A self-gravitating Bose mixture of 4 + 3 particles with masses 1 and 5

In the 3D continuum (ħ = 1), 4 bosons A of mass 1 and 3 bosons B of mass 5 attract through −g/r, with g = 1 for AA, 25 for BB and 5 for AB. Bound the lowest energy E at zero total momentum.

Final and intermediate bounds are rounded outwards (lower ones down, upper ones up). Gaps come from the printed bounds.

1. Sharing the kinetic energy. Give like pairs k = (pᵢ − pⱼ)/2, and unlike ones, with i in A, k = xpᵢ − ypⱼ, where x + y = 1. Each k is conjugate to its pair's separation, so if the kinetic energy is Σ ak², H is a sum of hydrogen atoms, each at least −g²/(4a). Let S and S′ be each species' sum of p², and ±Q its total momentum. Then Σ k² is (4S − Q²)/4 over AA, (3S′ − Q²)/4 over BB, and 3x²S + 4y²S′ + 2xyQ² over AB. Matching the kinetic energy fixes the three a. The best x below comes from a scan.
x = 5/6: (2/19)(4S − Q²)/4 + (2/19)(3S′ − Q²)/4 + (18/95)(25S/12 + S′/9 + 5Q²/18) = S/2 + S′/10,
so E ≥ −(6·1²/(2/19) + 3·25²/(2/19) + 12·5²/(18/95))/4 = −116717/24 ≥ −4864.
x = 0.9: (94/4805)(4S − Q²)/4 + (118/961)(3S′ − Q²)/4 + (190/961)(2.43S + S′/25 + 0.18Q²) = S/2 + S′/10,
so E ≥ −(6·1²/(94/4805) + 3·25²/(118/961) + 12·5²/(190/961))/4 ≥ −4274.

2. Local energy. For ψ > 0, E is at least the least Hψ/ψ (Barta). Take a product of e^(−cr) over pairs, with c = μg and μ the reduced mass. Every 1/r cancels, each pair leaves −c²/(2μ), and each angle leaves −w cos θ, with w the product of the corner's two c over its mass. Maximize each triangle's three angles together. With unit vectors eᵢ along the opposite sides, taken round the triangle, Σ wᵢ cos θᵢ = w₁w₂w₃(Σ 1/wᵢ² − |Σ eᵢ/wᵢ|²)/2. Drop the square, unless one 1/w outweighs the other two: then the maximum is on a line, the two larger w less the smallest. Here c = 1/2 for AA, 125/2 for BB and 25/6 for AB, and the pairs leave −6·(1/4) − 3·(3125/4) − 12·(125/12) = −9881/4.
Four triangles AAA: w = 1/4, 1/4, 1/4 give at most 3·(1/4)/2 = 0.375
18 triangles AAB: w = 25/12, 25/12, 125/36 give at most ((125/36)·(25/12)/(25/12) + (125/36)·(25/12)/(25/12) + (25/12)·(25/12)/(125/36))/2 ≤ 4.098
Twelve triangles ABB: w = 625/36, 625/12, 625/12 give at most 625/12 + 625/12 − 625/36 ≤ 86.81
One triangle BBB: w = 3125/4, 3125/4, 3125/4 give at most 3·(3125/4)/2 ≤ 1172
So E ≥ −9881/4 − 4·0.375 − 18·4.098 − 12·86.81 − 1172 ≥ −4760.

3. Product states. Any state bounds E from above, by −V²/(4T) after the best dilation, where V is its attraction and T its kinetic energy less the centre of mass's. N particles of mass m add N(1/m − 1/19)⟨p²⟩/2 to T. Clouds from e^(−ar) and e^(−br) have ⟨1/r₁₂⟩ = ab(a² + 3ab + b²)/(a + b)³, which is 5a/8 at a = b. For e^(−ar²/2) and e^(−br²/2) it's 2√(ab/(π(a + b))). T is 36/19 of an A's ⟨p²⟩ plus 21/95 of a B's.
With A in e^(−r) and B in e^(−7r), T = 36/19 + (21/95)·49 = 1209/95 and V = 6·5·1/8 + 75·5·7/8 + 60·7·(1² + 3·7 + 7²)/8³ ≥ 390.11. So E ≤ −390.11²/(4·(1209/95)) ≤ −2989.
With A in e^(−r²/2) and B in e^(−20r²), T = 1.5·(36/19 + (21/95)·40) = 306/19 and V = (2/√π)(6·√(1/2) + 75·√20 + 60·√(40/41)) ≥ 450.12. So E ≤ −450.12²/(4·(306/19)) ≤ −3145.

Result: −4274 ≤ E ≤ −3145. Relative to the trial state's total binding, 3145, the gaps are 54.7% (shared kinetic energy at x = 5/6), 35.9% (shared kinetic energy at x = 0.9) and 51.4% (local energy).

Second case. 4 bosons A of mass 1 and 3 bosons B of mass 5 attract through −g/r, with g = 1 for AA, 1 for BB and 1 for AB.

1. Sharing the kinetic energy.
x = 5/6: (2/19)(4S − Q²)/4 + (2/19)(3S′ − Q²)/4 + (18/95)(25S/12 + S′/9 + 5Q²/18) = S/2 + S′/10,
so E ≥ −(6·1²/(2/19) + 3·1²/(2/19) + 12·1²/(18/95))/4 = −893/24 ≥ −37.21.
x = 0.77: (4834/27455)(4S − Q²)/4 + (450/5491)(3S′ − Q²)/4 + (1000/5491)(1.7787S + 0.2116S′ + 0.3542Q²) = S/2 + S′/10,
so E ≥ −(6·1²/(4834/27455) + 3·1²/(450/5491) + 12·1²/(1000/5491))/4 ≥ −34.15.

2. Local energy. Here c = 1/2 for AA, 5/2 for BB and 5/6 for AB, and the pairs leave −6·(1/4) − 3·(5/4) − 12·(5/12) = −41/4.
Four triangles AAA: w = 1/4, 1/4, 1/4 give at most 3·(1/4)/2 = 0.375
18 triangles AAB: w = 5/12, 5/12, 5/36 give at most 5/12 + 5/12 − 5/36 ≤ 0.6945
Twelve triangles ABB: w = 25/36, 5/12, 5/12 give at most ((25/36)·(5/12)/(5/12) + (25/36)·(5/12)/(5/12) + (5/12)·(5/12)/(25/36))/2 ≤ 0.8195
One triangle BBB: w = 5/4, 5/4, 5/4 give at most 3·(5/4)/2 = 1.875
So E ≥ −41/4 − 4·0.375 − 18·0.6945 − 12·0.8195 − 1.875 = −35.96.

3. Product states. T is 36/19 of an A's ⟨p²⟩ plus 21/95 of a B's.
With A in e^(−4r) and B in e^(−9r), T = (36/19)·16 + (21/95)·81 = 4581/95 and V = 6·5·4/8 + 3·5·9/8 + 12·4·9·(4² + 3·4·9 + 9²)/13³ ≥ 72.184. So E ≤ −72.184²/(4·(4581/95)) ≤ −27.01.
With A in e^(−3r²/2) and B in e^(−13r²/2), T = 1.5·((36/19)·3 + (21/95)·13) = 2439/190 and V = (2/√π)(6·√(3/2) + 3·√(13/2) + 12·√(39/16)) ≥ 38.062. So E ≤ −38.062²/(4·(2439/190)) ≤ −28.21.

Result: −34.15 ≤ E ≤ −28.21. Relative to the trial state's total binding, 28.21, the gaps are 31.9% (shared kinetic energy at x = 5/6), 21.1% (shared kinetic energy at x = 0.77) and 27.5% (local energy). Alone, each species' energy is at least −N²(N − 1)mg²/16 (Hall–Post), or −3 − 45/8 in all, so mixing gains at least 19.58.

Third case. 4 bosons A of mass 1 and 3 bosons B of mass 5 attract through −g/r, with g = 2 for AA, 1 for BB and 1 for AB.

1. Sharing the kinetic energy.
x = 5/6: (2/19)(4S − Q²)/4 + (2/19)(3S′ − Q²)/4 + (18/95)(25S/12 + S′/9 + 5Q²/18) = S/2 + S′/10,
so E ≥ −(6·2²/(2/19) + 3·1²/(2/19) + 12·1²/(18/95))/4 = −1919/24 ≥ −79.96.
x = 0.72: (1894/8405)(4S − Q²)/4 + (100/1681)(3S′ − Q²)/4 + (2375/13448)(1.5552S + 0.3136S′ + 0.4032Q²) = S/2 + S′/10,
so E ≥ −(6·2²/(1894/8405) + 3·1²/(100/1681) + 12·1²/(2375/13448))/4 ≥ −56.23.

2. Local energy. Here c = 1 for AA, 5/2 for BB and 5/6 for AB, and the pairs leave −6 − 3·(5/4) − 12·(5/12) = −59/4.
Four triangles AAA: w = 1, 1, 1 give at most 3·1/2 = 1.5
18 triangles AAB: w = 5/6, 5/6, 5/36 give at most 5/6 + 5/6 − 5/36 ≤ 1.528
Twelve triangles ABB: w = 25/36, 5/12, 5/12 give at most ((25/36)·(5/12)/(5/12) + (25/36)·(5/12)/(5/12) + (5/12)·(5/12)/(25/36))/2 ≤ 0.8195
One triangle BBB: w = 5/4, 5/4, 5/4 give at most 3·(5/4)/2 = 1.875
So E ≥ −59/4 − 4·1.5 − 18·1.528 − 12·0.8195 − 1.875 ≥ −59.97.

3. Product states. T is 36/19 of an A's ⟨p²⟩ plus 21/95 of a B's.
With A in e^(−r) and B in e^(−2r), T = 36/19 + (21/95)·4 = 264/95 and V = 12·5·1/8 + 3·5·2/8 + 12·2·(1² + 3·2 + 2²)/3³ ≥ 21.027. So E ≤ −21.027²/(4·(264/95)) ≤ −39.77.
With A in e^(−3r²/2) and B in e^(−5r²), T = 1.5·((36/19)·3 + (21/95)·10) = 225/19 and V = (2/√π)(12·√(3/2) + 3·√5 + 12·√(30/13)) ≥ 44.722. So E ≤ −44.722²/(4·(225/19)) ≤ −42.22.

Result: −56.23 ≤ E ≤ −42.22. Relative to the trial state's total binding, 42.22, the gaps are 89.4% (shared kinetic energy at x = 5/6), 33.2% (shared kinetic energy at x = 0.72) and 42.0% (local energy). Alone, each species' energy is at least −N²(N − 1)mg²/16 (Hall–Post), or −12 − 45/8 in all, so mixing gains at least 24.59.